Power iteration with two-sided bounds for the three-state quantum Potts model on an open chain of three sites

The bonds ⟨ij⟩ are 1–2, 2–3. Each site has one of three colours. A bond with equal colours has energy J, and each change of one site's colour has amplitude −h. Enclose the lowest eigenvalue E₀ for
  (a) J = −4; h = 1
  (b) J = −4; h = 3
  (c) J = −3; h = 2
  (d) J = 3; h = 2

Bounds are rounded outwards (lower ones down, upper ones up). Percentages come from the rounded numbers as printed.

(a) No off-diagonal element is positive, so by Perron–Frobenius some ground state is nonnegative and has every symmetry. Up to the site permutation (1 3), and renaming the colours, the amplitudes (with their weights) are ψ₁ on AAA (3), ψ₂ on AAB (12), ψ₃ on ABA (6), ψ₄ on ABC (6). The weight w counts the configurations that share an amplitude. H is symmetric for the squared norm Σ wψ², and ⟨H⟩ = Σ wψ(Hψ)/Σ wψ². On the amplitudes, H acts as
  (Hψ)₁ = −8ψ₁ − 4ψ₂ − 2ψ₃
  (Hψ)₂ = −ψ₁ − 6ψ₂ − ψ₃ − 2ψ₄
  (Hψ)₃ = −ψ₁ − 2ψ₂ − ψ₃ − 2ψ₄
  (Hψ)₄ = −4ψ₂ − 2ψ₃

For any positive ψ, E₀ lies between the least and the greatest ratio Hψ/ψ (Collatz–Wielandt), taken entry by entry. A well-chosen constant minus H amplifies the ground state. Apply −2 − H repeatedly, removing common factors. Each row gives valid bounds, rounded outwards, with the first entry that sets each, and the best are kept:
ψ | Hψ | least ratio | greatest ratio
(1, 1, 1, 1) | (−14, −10, −6, −6) | −14.0000 (ψ₁) | −6.0000 (ψ₃)
(3, 2, 1, 1) | (−34, −18, −10, −10) | −11.3334 (ψ₁) | −9.0000 (ψ₂)
(14, 7, 4, 4) | (−148, −68, −40, −36) | −10.5715 (ψ₁) | −9.0000 (ψ₄)
(60, 27, 16, 14) | (−620, −266, −158, −140) | −10.3334 (ψ₁) | −9.8518 (ψ₂)
(250, 106, 63, 56) | (−2550, −1061, −637, −550) | −10.2000 (ψ₁) | −9.8214 (ψ₄)
The last ψ has ⟨H⟩ = −3687678/364962 ≤ −10.1042.

Hence −10.2 ≤ E₀ ≤ −10.1042, a gap of 4.6% of the trial energy's depth below the best unsymmetrized configuration (at −8). Numerically (uncertified) E₀ ≈ −10.1069, so the lower bound has 97% of the slack.

(b) Now
  (Hψ)₁ = −8ψ₁ − 12ψ₂ − 6ψ₃
  (Hψ)₂ = −3ψ₁ − 10ψ₂ − 3ψ₃ − 6ψ₄
  (Hψ)₃ = −3ψ₁ − 6ψ₂ − 3ψ₃ − 6ψ₄
  (Hψ)₄ = −12ψ₂ − 6ψ₃

Apply −2 − H repeatedly:
ψ | Hψ | least ratio | greatest ratio
(1, 1, 1, 1) | (−26, −22, −18, −18) | −26.0000 (ψ₁) | −18.0000 (ψ₃)
(6, 5, 4, 4) | (−132, −104, −84, −84) | −22.0000 (ψ₁) | −20.8000 (ψ₂)
(60, 47, 38, 38) | (−1272, −992, −804, −792) | −21.2000 (ψ₁) | −20.8421 (ψ₄)
(576, 449, 364, 358) | (−12180, −9458, −7662, −7572) | −21.1509 (ψ₄) | −21.0494 (ψ₃)
The last ψ has ⟨H⟩ = −105005208/4978500 ≤ −21.0917.

Hence −21.1509 ≤ E₀ ≤ −21.0917, a gap of 0.45% of the trial energy's depth below the best unsymmetrized configuration (at −8). Numerically E₀ ≈ −21.0918, so the lower bound has over 99% of the slack.

(c) Now
  (Hψ)₁ = −6ψ₁ − 8ψ₂ − 4ψ₃
  (Hψ)₂ = −2ψ₁ − 7ψ₂ − 2ψ₃ − 4ψ₄
  (Hψ)₃ = −2ψ₁ − 4ψ₂ − 2ψ₃ − 4ψ₄
  (Hψ)₄ = −8ψ₂ − 4ψ₃

Apply −1 − H repeatedly:
ψ | Hψ | least ratio | greatest ratio
(1, 1, 1, 1) | (−18, −15, −12, −12) | −18.0000 (ψ₁) | −12.0000 (ψ₃)
(17, 14, 11, 11) | (−258, −198, −156, −156) | −15.1765 (ψ₁) | −14.1428 (ψ₂)
(241, 184, 145, 145) | (−3498, −2640, −2088, −2052) | −14.5146 (ψ₁) | −14.1517 (ψ₄)
The last ψ has ⟨H⟩ = −11959974/832815 ≤ −14.3609.

Hence −14.5146 ≤ E₀ ≤ −14.3609, a gap of 1.8% of the trial energy's depth below the best unsymmetrized configuration (at −6). Numerically E₀ ≈ −14.3620, so the lower bound has over 99% of the slack.

(d) Now
  (Hψ)₁ = 6ψ₁ − 8ψ₂ − 4ψ₃
  (Hψ)₂ = −2ψ₁ − ψ₂ − 2ψ₃ − 4ψ₄
  (Hψ)₃ = −2ψ₁ − 4ψ₂ − 2ψ₃ − 4ψ₄
  (Hψ)₄ = −8ψ₂ − 4ψ₃

Apply 5 − H repeatedly:
ψ | Hψ | least ratio | greatest ratio
(1, 1, 1, 1) | (−6, −9, −12, −12) | −12.0000 (ψ₃) | −6.0000 (ψ₁)
(11, 14, 17, 17) | (−114, −138, −180, −180) | −10.5883 (ψ₃) | −9.8571 (ψ₂)
(169, 208, 265, 265) | (−1710, −2136, −2760, −2724) | −10.4151 (ψ₃) | −10.1183 (ψ₁)
The last ψ has ⟨H⟩ = −14917986/1447551 ≤ −10.3056.

Hence −10.4151 ≤ E₀ ≤ −10.3056, a gap of 1.1% of the trial energy's depth below the best unsymmetrized configuration (at 0). Numerically E₀ ≈ −10.3061, so the lower bound has over 99% of the slack.